A one-dimensional mixture of two Fermi gases with contact repulsion

Spinless particles fill an infinite line, with ħ = 1, total density 1 and pair potentials λc δ(x − x′). We bound the ground-state energy per particle, E, at λ = 0.05, 0.2, 0.5 and 2.

Species | Density | Mass | c with A | c with B
A (fermion) | 0.7 | 1 | – | 4
B (fermion) | 0.3 | 4 | 4 | –

Bounds on E and e(γ) are rounded outwards (lower ones down, upper ones up). Gaps come from the printed numbers.

A Lieb–Liniger gas of density n, inverse mass μ and coupling g has the energy density μn³e(γ)/2, with γ = g/(μn). Here e rises from γ at weak coupling to π²/3, and is enclosed from its integral equation, at the unrounded γ. The lowest state of any symmetry is bosonic, so this is a lower bound for any set of species that share μ and g. Split H into such pieces, where the μ's of those that hold a species add to at most its 1/mass, and the g's of those that hold a pair to at most its λc. The pieces' energies add to a lower bound. Like fermions never meet, so their coupling counts as ∞.

λ | Piece | n | μ | g | γ | e(γ) ≥ | Energy
0.05 | AB | 1 | 0.029 | 0.2 | 6.90 | 2.0305 | 0.02944
0.05 | A | 0.7 | 0.971 | ∞ | ∞ | 3.2898 | 0.54784
0.05 | B | 0.3 | 0.221 | ∞ | ∞ | 3.2898 | 0.00982
So E ≥ 0.5871.
0.2 | AB | 1 | 0.11 | 0.8 | 7.27 | 2.072 | 0.1140
0.2 | A | 0.7 | 0.89 | ∞ | ∞ | 3.289 | 0.5020
0.2 | B | 0.3 | 0.14 | ∞ | ∞ | 3.289 | 0.0062
So E ≥ 0.622.
0.5 | AB | 1 | 0.25 | 2 | 8.00 | 2.146 | 0.2683
0.5 | A | 0.7 | 0.75 | ∞ | ∞ | 3.289 | 0.4230
So E ≥ 0.691.
2 | AB | 1 | 0.25 | 8 | 32.0 | 2.915 | 0.3644
2 | A | 0.7 | 0.75 | ∞ | ∞ | 3.289 | 0.4230
So E ≥ 0.787.

From above, a group of species shares one Lieb–Liniger wavefunction, with μ averaged over its particles and g over its pairs. Groups that overlap are independent, and add the mean field λc n n′ for each two of their species. Separate domains divide the line; n is then the density inside one, and its energy is weighted by its share.

λ | Group | Domain (share) | n | μ | g | γ | e(γ) ≤ | Energy
0.05 | A | 1 (1) | 0.7 | 1 | ∞ | ∞ | 3.290 | 0.56424
0.05 | B | 1 (1) | 0.3 | 0.25 | ∞ | ∞ | 3.290 | 0.01110
Mean field adds 0.04200, so E ≤ 0.6174.
0.2 | A | 1 (1) | 0.7 | 1 | ∞ | ∞ | 3.290 | 0.5642
0.2 | B | 1 (1) | 0.3 | 0.25 | ∞ | ∞ | 3.290 | 0.0111
Mean field adds 0.1680, so E ≤ 0.744.
0.5 | A | 1 (1) | 0.7 | 1 | ∞ | ∞ | 3.290 | 0.5642
0.5 | B | 1 (1) | 0.3 | 0.25 | ∞ | ∞ | 3.290 | 0.0111
Mean field adds 0.4200, so E ≤ 0.996.
2 | A | 1 (0.79) | 70/79 | 1 | ∞ | ∞ | 3.290 | 0.9041
2 | B | 2 (0.21) | 10/7 | 0.25 | ∞ | ∞ | 3.290 | 0.2518
So E ≤ 1.156.

Method | λ = 0.05 | λ = 0.2 | λ = 0.5 | λ = 2
E ≥, pieces of one species (0.02 s per λ) | 0.5753 | 0.575 | 0.575 | 0.575
E ≥, pieces of up to two species (0.02 s) | 0.5871 | 0.622 | 0.691 | 0.787
E ≤, all independent | 0.6174 | 0.744 | 0.996 | 2.256
E ≤, one group | 1.2749 | 1.275 | 1.275 | 1.275
E ≤, all apart | 1.1559 | 1.156 | 1.156 | 1.156
E ≤, best grouping | 0.6174 | 0.744 | 0.996 | 1.156
best gap/upper bound | 4.9% | 16% | 31% | 32%